Extended Bose–Hubbard model on the two-sublattice square lattice at filling 1/3

Each site of the infinite two-sublattice square lattice (A and B sites alternate as on a chessboard) holds any number of bosons, n = b†b. An A site (1/2 of all) has 4 neighbours, and a B site has 4 neighbours.
H = −Σ_⟨ij⟩ K_ij + ¼ Σ_⟨ij⟩ n_i n_j + Σ u_i, with K_ij = b_i†b_j + h.c. and u = (3/2)n(n − 1), to which B sites add ½n.
Bound e, the lowest energy per site at mean density ⟨n⟩ = 1/3.

Bounds and percentage ranges are rounded outwards (lower ends down, upper ends up). Gaps and other percentages come from the printed numbers.

Anderson's bound writes H as a sum of overlapping cluster Hamiltonians h, each at least its lowest level. A chemical potential handles the density: replacing u by v = u + 3.76n shifts e by 94/75. Each h conserves N = Σ n, so small N can be diagonalized (levels at or near the minimum are rounded down, to certified floors). For the tail of large N, h is bounded by a sum of one-site floors, since ±K_ij ≤ n_i + n_j, and n_i n_j ≥ 0.
A bond, from A to B, has h = −K₁₂ + ¼n₁n₂ + ¼v₁ + ¼v₂. On |0, 2⟩, |1, 1⟩, |2, 0⟩ it is [2.88, −√2, 0; −√2, 2.255, −√2; 0, −√2, 2.63]. For N = 0…2 the lowest levels are 0, 0.0005, 0.486. For whole n the floor is 0.375n² − 0.435n ≥ 0.1n − 0.16 on A and 0.375n² − 0.31n ≥ 0.1n − 0.035 on B, so h ≥ 0.1N − 0.195, which is at least 0.005 from N = 2 on. So e ≥ −94/75 + 2 × 0 ≥ −1.254.

For the star of bonds around a B site, let h be u + 3.08n at the centre, plus the mean of u + 3.08n − 4K + n n_centre over its 4 neighbours. For N = 0…4 the lowest levels are 0, −0.2692, −0.268, −0.035, 0.414, and none is below 1.074 from there to N = 7. For whole n the floor is 1.5n² − 1.92n ≥ 0.6n − 1.02 on the centre and 0.375n² − 0.605n ≥ 0.6n − 0.91 on each of 4 tips, so h ≥ 0.6N − 4.66, which is at least 0.14 from N = 8 on. The stars add up to H with u replaced by u + 3.08n, so e ≥ −77/75 + 1/2 × (−0.2692) ≥ −1.162.

Trial states bound e from above. The best Gutzwiller product of one-site states that was found has probabilities P(0), P(1), … ≈ 0.680, 0.288, 0.031, 0.001, <0.001, … with |⟨b⟩| = 0.59 on A, and 0.715, 0.259, 0.025, 0.001, <0.001, … with |⟨b⟩| = 0.55 on B. From its unrounded amplitudes, on-site energy 0.173, neighbours' interaction 0.055 and hopping −1.3 give e ≤ −1.072. Products of clusters of 2 sites, holding 1/4 of the bonds, give −1.075. Those of 4 sites, holding 1/2 of the bonds, give −1.079.

In the table, a cluster's bonds first have equal weights within a class, each with its share of its ends. Then each u, n, K_ij and n_i n_j gets its own weight. The chemical potential is optimized for every entry. Sectors up to the listed N are certified one by one, on symmetric states, which hold the lowest level by Perron–Frobenius. A double star is a bond and every bond that touches it. 'With all neighbours' adds every adjacent site, and all bonds among them. Gaps from the reweighted bounds to −1.079 are relative to T = 1.30, the size of the hopping energy in the cluster product.
clusters | sites | N ≤ | states in the largest sector | e ≥ (equal) | e ≥ (reweighted) | gap | seconds
bonds | 2 | 24 | 25 | −1.253 | −1.253 | 13% | 0.09
4-rings | 4 | 5 | 20 | −1.181 | −1.181 | 7.8% | 0.04
stars | 5, 5 | 7 | 38 | −1.165 | −1.161 | 6.3% | 0.4
two 4-rings on one bond | 6 | 10 | 1547 | −1.164 | −1.161 | 6.3% | 1
double stars | 8 | 18 | 30875 | −1.142 | −1.135 | 4.3% | 10
bonds with all neighbours | 8 | 18 | 245608 | −1.138 | −1.135 | 4.3% | 150

Once averaged over the lattice's symmetries, a state has the same ⟨n⟩, ⟨u⟩ and ⟨K⟩ throughout each class, and reweighting exploits that. The optimum of the equally weighted bonds with all neighbours has these uncertified averages:
part | averages | its best share of the class's u or K
α: 1 A site of degree 4 | ⟨n⟩ = 0.35, ⟨u⟩ = 0.07 | 0.65
β: 1 B site of degree 4 | ⟨n⟩ = 0.31, ⟨u⟩ = 0.21 | 0.69
γ: 2 B sites of degree 2 | ⟨n⟩ = 0.32, ⟨u⟩ = 0.21 | 0.23
δ: 1 B site of degree 1 | ⟨n⟩ = 0.31, ⟨u⟩ = 0.20 | 0.08
ε: 2 A sites of degree 2 | ⟨n⟩ = 0.36, ⟨u⟩ = 0.06 | 0.26
ζ: 1 A site of degree 1 | ⟨n⟩ = 0.35, ⟨u⟩ = 0.05 | 0.09
1 bond α–β | ⟨K⟩ = 0.64 | 0.33
2 bonds α–γ | ⟨K⟩ = 0.65 | 0.19
1 bond α–δ | ⟨K⟩ = 0.65 | 0.10
2 bonds β–ε | ⟨K⟩ = 0.65 | 0.22
1 bond β–ζ | ⟨K⟩ = 0.65 | 0.11
2 bonds γ–ε | ⟨K⟩ = 0.66 | 0.05
After reweighting, ⟨u⟩ = 0.07 on A sites, ⟨u⟩ = 0.21 on B sites and ⟨K⟩ = 0.65 on bonds. Leaving the weights of n, of u or of the bonds unoptimized gives −1.136, −1.136 or −1.138. With all weights free, also making equivalent sites agree on every P(n) up to n = 4 adds nothing visible. At the reweighted optimum (−1.135) the 8-site cluster has N = 2 and 3 with weights 0.33 and 0.67. Thus −1.135 ≤ e ≤ −1.079, and the Gutzwiller bound is too high by 0.53% to 4.9% of T.

With the hopping scaled by s, using reweighted two 4-rings on one bond:
s | e ≥ | Gutzwiller e ≤ | its largest |⟨b⟩|
1/4 | −0.200 (limited by the tail) | −0.137 | 0.59
1/2 | −0.510 | −0.432 | 0.59
3/4 | −0.834 | −0.749 | 0.59
5/4 | −1.491 | −1.398 | 0.59
3/2 | −1.821 | −1.727 | 0.58
2 | −2.484 | −2.387 | 0.58
As e is concave in s, the true hopping energy at s = 1 is at least (−2.484 + 1.079)/1 = −1.405 and at most (−1.079 + 0.2)/0.75 = −1.172.